A sum of squares for three coupled anharmonic coordinates

(a) A particle in three dimensions has H = −∇² + V with V = 4x⁴ − x²z²/4 + y²z²/2 + z⁴/2 + x²y/4 − x²/4 + y²/4 (ħ²/2m = 1). E₀ is its lowest energy. Enclose E₀ between a sum of squares and a Gaussian.
(b) As in (a), with V = 4x⁴ − x²z²/4 + y²z²/2 + z⁴/2 + x²y/4 − x²/4 + y².
(c) As in (a), with V = 4x⁴ − x²z²/4 + y²z²/2 + z⁴/2 + x²y/4 − x²/4 + 2y².

Bounds are rounded outwards (lower ones down, upper ones up). Gaps and percentages come from the rounded numbers as printed.

(a) For any real vector field W, H = ΣAᵢ†Aᵢ + U with Aᵢ = ∂ᵢ + Wᵢ and U = V + div W − |W|². So E₀ ≥ min U.

W = (8x/5, 2y/5, 4z/5) has div W = 14/5 and |W|² = 64x²/25 + 4y²/25 + 16z²/25, so
  U = 4x⁴ − x²z²/4 + y²z²/2 + z⁴/2 + x²y/4 − 281x²/100 + 9y²/100 − 16z²/25 + 14/5
    = 4(x² − z²/16 + y/32 − 281/800)² + (31/64)(z² − 3y/62 − 1317/1550)² + x²z²/4 + (1/2)(yz + z/16)² + (2107/24800)(y + 85/301)² + 71z²/12800 + 83851/43000
and E₀ ≥ 83851/43000 > 1.95.

W = (7x/4, x²/4 + y/2, 3z/4) has div W = 3 and |W|² = x⁴/16 + x²y/4 + 49x²/16 + y²/4 + 9z²/16, so
  U = 63x⁴/16 − x²z²/4 + y²z²/2 + z⁴/2 − 53x²/16 − 9z²/16 + 3
    = (63/16)(x² − z²/21 − 53/126)² + (55/112)(z² − 11/15)² + x²z²/8 + y²z²/2 + 5873/2880
and E₀ ≥ 5873/2880 > 2.03.

Upper bound. Let ψ² be Gaussian with variances (α, β, δ) and mean (0, y₀, 0), so that its kinetic energy is 1/(4α) + 1/(4β) + 1/(4δ). Here ⟨V⟩ = 12α² − αδ/4 + y₀²δ/2 + βδ/2 + 3δ²/2 + y₀α/4 − α/4 + y₀²/4 + β/4. With α = 1/5, β = 4/5, δ = 2/5 and y₀ = 0, E₀ ≤ (5/4 + 5/16 + 5/8) + (12/25 − 1/50 + 4/25 + 6/25 − 1/20 + 1/5) = 1279/400 < 3.20.

So 2.03 ≤ E₀ ≤ 3.20, a gap of 38% of the zero-point energy (3.12). Numerically (uncertified) E₀ ≈ 3.115. On the same scale the lower bounds 1.95 and 2.03 miss it by 37% and 35%, and the upper by 2.7%.

(b) W = (7x/8, 7y/8, 7z/8) has div W = 21/8 and |W|² = 49x²/64 + 49y²/64 + 49z²/64, so
  U = 4x⁴ − x²z²/4 + y²z²/2 + z⁴/2 + x²y/4 − 65x²/64 + 15y²/64 − 49z²/64 + 21/8
    = 4(x² − z²/16 + y/32 − 65/512)² + (31/64)(z² + y/62 − 849/992)² + x²z²/4 + y²z²/2 + (457/1984)(y + 179/1828)² + 515591/233984
and E₀ ≥ 515591/233984 > 2.20.

Upper bound. Here ⟨V⟩ = 12α² − αδ/4 + y₀²δ/2 + βδ/2 + 3δ²/2 + y₀α/4 − α/4 + y₀² + β. With α = 1/5, β = 2/5, δ = 2/5 and y₀ = 0, E₀ ≤ (5/4 + 5/8 + 5/8) + (12/25 − 1/50 + 2/25 + 6/25 − 1/20 + 2/5) = 363/100 = 3.63.

So 2.20 ≤ E₀ ≤ 3.63, a gap of 40% of the zero-point energy (3.55). Numerically (uncertified) E₀ ≈ 3.543. On the same scale the lower bound misses it by 38%, and the upper by 2.5%.

(c) W = (x, y, z) has div W = 3 and |W|² = x² + y² + z², so
  U = 4x⁴ − x²z²/4 + y²z²/2 + z⁴/2 + x²y/4 − 5x²/4 + y² − z² + 3
    = 4(x² − z²/32 + y/32 − 5/32)² + (127/256)(z² + y/127 − 133/127)² + y²z²/2 + (253/254)(y + 6/253)² + 1193/506
and E₀ ≥ 1193/506 > 2.35.

W = (8x/5, 7y/5, 4z/5) has div W = 19/5 and |W|² = 64x²/25 + 49y²/25 + 16z²/25, so
  U = 4x⁴ − x²z²/4 + y²z²/2 + z⁴/2 + x²y/4 − 281x²/100 + y²/25 − 16z²/25 + 19/5
    = 4(x² − z²/32 + y/32 − 281/800)² + (127/256)(z² + y/127 − 2329/3175)² + y²z²/2 + (229/6350)(y + 297/229)² + 426354/143125
and E₀ ≥ 426354/143125 > 2.97.

Upper bound. Here ⟨V⟩ = 12α² − αδ/4 + y₀²δ/2 + βδ/2 + 3δ²/2 + y₀α/4 − α/4 + 2y₀² + 2β. With α = 1/5, β = 2/5, δ = 2/5 and y₀ = 0, E₀ ≤ (5/4 + 5/8 + 5/8) + (12/25 − 1/50 + 2/25 + 6/25 − 1/20 + 4/5) = 403/100 = 4.03.

So 2.97 ≤ E₀ ≤ 4.03, a gap of 27% of the zero-point energy (3.93). Numerically (uncertified) E₀ ≈ 3.930. On the same scale the lower bounds 2.35 and 2.97 miss it by 40% and 24%, and the upper by 2.5%.